Gap of an XYZ ferromagnet at its factorizing field on the triangular lattice with a site on every edge

Spins ½ sit on the triangular lattice with a site on every edge (each corner site has 6 neighbours; each edge site has 2 neighbours). H sums a term h over the bonds: P + (2/3)Q, where P projects on |↑↑⟩ − 3|↓↓⟩ and Q on the singlet. Bound the least nonzero level Δ in the limit of large tori.

All bounds are rounded outwards (lower ones down, upper ones up). The percentage width comes from the printed bounds.

In Pauli matrices, h = 5/12 − (19/60)XX′ − (1/60)YY′ + (1/12)ZZ′ − (1/5)(Z + Z′). The two uniform products of |↑⟩ ± (√3/3)|↓⟩ have zero energy, and overlap by 1/2 per site.

Upper bounds. Call one ground state's spin 0 and the orthogonal spin 1. Then h gives 01 the energy 19/30 and 11 the energy 2/5, with amplitude −1/30 for 01 ↔ 10 and −√3/5 for 01 ↔ 11. Waves of a few flips become orthogonal to both ground states on large tori. One flip spread evenly over all sites costs 3 × 3/5 = 9/5. The normalized uniform waves of one flip on corner sites, one flip on edge sites and two on bonds have the matrix [[19/5,−√3/15,−3√2/5], [−√3/15,19/15,−√6/5], [−3√2/5,−√6/5,21/5]], whose lowest level gives Δ ≤ 1.17. The best one-flip Bloch wave found gives Δ ≤ 1.27. Bloch waves of all configurations within 1, 2, 3 moves of one flip (10, 46, 200 per cell, 0.08 s) give 1.17, 1.15, 1.14, and 93.1% of the best one's weight is on single flips. Allowing up to 5 moves gains nothing in the first 3 digits.

Lower bounds come from H² ≥ γH. In H², products of disjoint bonds are ≥ 0, and adjacent ones obey {h,h′} ≥ −c(h + h′), with c set by the worse parity sector of three spins:
on ↑↑↑, ↓↓↑, ↓↑↓, ↑↓↓: h + h′ = [[6,−9,0,−9], [−9,37,−10,0], [0,−10,20,−10], [−9,0,−10,37]]/30, {h,h′} = [[18,−117,180,−117], [−117,540,−370,181], [180,−370,200,−370], [−117,181,−370,540]]/900, c = 0.3433 ≤ 0.344
Also (2/3)h ≤ h² ≤ h. So each bond is left with γ = 2/3 − 6 × 0.344 ≈ −1.4, which proves nothing.

Knabe's argument squares the star of bonds at each site, which counts each adjacent pair once and each h² twice. The star of 6 at corner sites has gap ≥ 0.527 and the star of 2 at edge sites has gap 13/30. Then each bond is left with γ = 0.527 + 13/30 − 1 ≈ −0.040, which proves nothing.
The hexagons of bonds have gap ≥ 0.514. Square each instead, with weight 1/2 so that no product is overcounted, correct the count of h², and pay c for the adjacent pairs left over. Then each bond is left with γ = 1 × 0.514 − 4 × 0.344 ≈ −0.86, which proves nothing.

A semidefinite program instead splits H² − γH, sharing out its nearby products and each P and Q among clusters so that every cluster's operator is ≥ 0:
clusters added | shapes so far | unknown weights | Δ ≥ | seconds
three connected sites | 2 | 4 | fails (≈ −1.2) | 0.01
a site with its neighbours and all their mutual bonds | 3 | 7 | 0.183 | 0.1
loops of 6 sites | 4 | 13 | 0.392 | 0.2
all connected sets of 4 | 7 | 34 | 0.394 | 0.2
all connected sets of 5 | 19 | 147 | 0.414 | 0.5
Without the products of disjoint bonds, the last row would give 0.191.

So 0.414 ≤ Δ ≤ 1.14, a width of 64% of the upper bound.